Relaxation rate of a birth–death process with stimulated and spontaneous emission

A count n = 0, 1, 2, … rises by one at rate b(n) = 4(n + 1) (stimulated and spontaneous emission) and falls by one at rate d(n) = 0.1n(n − 1)(n − 2) + 6 min(n, 3) (three-body loss + service). Bound the generator's gap Δ, with no cut-off on n.

Bounds are rounded outwards (lower ones down, upper ones up), and the constant B in Hardy's inequality is rounded up. Percentages come from the printed bounds.

For any observable f, the differences f(n+1) − f(n) decay under a tridiagonal matrix whose row n is −d(n), a(n) = b(n) + d(n+1), −b(n+1). Constants drop out, so its lowest level is Δ. A positive trial vector with successive ratios v(n) gives Chen's Barta-type bound Δ ≥ inf κ(n), κ = a(n) − d(n)/v(n−1) − b(n+1)v(n).
With v = 1, κ = 0.3n² − 0.3n − 4 for n ≥ 3, and runs 2, 2, 2.6, −2.2, −0.4, 2, …. Its least value is at n = 3, and gives no bound.

From π(n+1)/π(n) = b(n)/d(n+1), the equilibrium π runs 0.31, 0.21, 0.14, 0.090, 0.070, 0.059, 0.047, 0.034, 0.021, 0.011, 0.0049, …, with median 1. Hardy's inequality gives Δ ≥ 1/(4B), where B is the largest product of a tail's probability and the resistance Σ1/(πb) between it and the median. From the unrounded π, the largest on each side are 1/b(0) = 1/4 for n = 0 and 0.2492 × 1.894 for n ≥ 4. So Δ ≥ 1/(4 × 0.472) ≥ 0.529.

To force κ ≥ x, take p(n) = b(n+1)v(n) from the pivots p(n) = a(n) − x − b(n)d(n)/p(n−1):
n | b | d | a | p at x = 1.92, rounded down | at 1.94, up
0 | 4 | 0 | 10 | 8.08 | 8.06
1 | 8 | 6 | 20 | 12.13 | 12.11
2 | 12 | 12 | 30.6 | 16.8 | 16.77
3 | 16 | 18.6 | 36.4 | 16.76 | 16.72
4 | 20 | 20.4 | 44 | 17.73 | 17.66
5 | 24 | 24 | 54 | 19.59 | 19.45
6 | 28 | 30 | 67 | 22.2 | 21.88
7 | 32 | 39 | 83.6 | 25.46 | 24.63
8 | 36 | 51.6 | 104.4 | 29.51 | 27.04
9 | 40 | 68.4 | 130 | 35.36 | 26.88
10 | 44 | 90 | 161 | 47.08 | 11.74
11 | 48 | 117 | 198 | 76.79 | −282.3
12 | 52 | 150 | 241.6 | – | –
As p(11) ≥ b(12), continue with v = 1. Then κ(12 + j) − 1.92 ≥ 0.3j² + 6.9j + 33.68 ≥ 0, so Δ ≥ 1.92. The pivot −282.3 shows that a finite block has a level at or below 1.94, so Δ ≤ 1.94.

The same two tests, with x optimized:
pivots kept | tail v | Δ ≥ | Δ ≤ | width over the best upper bound | seconds
2 | 1 | none | 6.46 | – | 0.03
5 | 1 | 0.554 | 3.16 | 135% | 0.03
7 | 1 | 1.36 | 2.30 | 49% | 0.04
9 | 1 | 1.860 | 2.003 | 7.4% | 0.03
11 | 1 | 1.9254 | 1.9387 | 0.69% | 0.04
14 | 1 | 1.93024 | 1.93039 | 0.0078% | 0.04
16 | 1 | 1.93027 | 1.93029 | 0.0010% | 0.04

So 1.93027 ≤ Δ ≤ 1.93029, a width of 0.0010% of the upper bound. Hardy reaches 27% of that bound. The test function n has ⟨b⟩/Var n ≈ 12.8/5.76, about 1.15 times that bound (uncertified).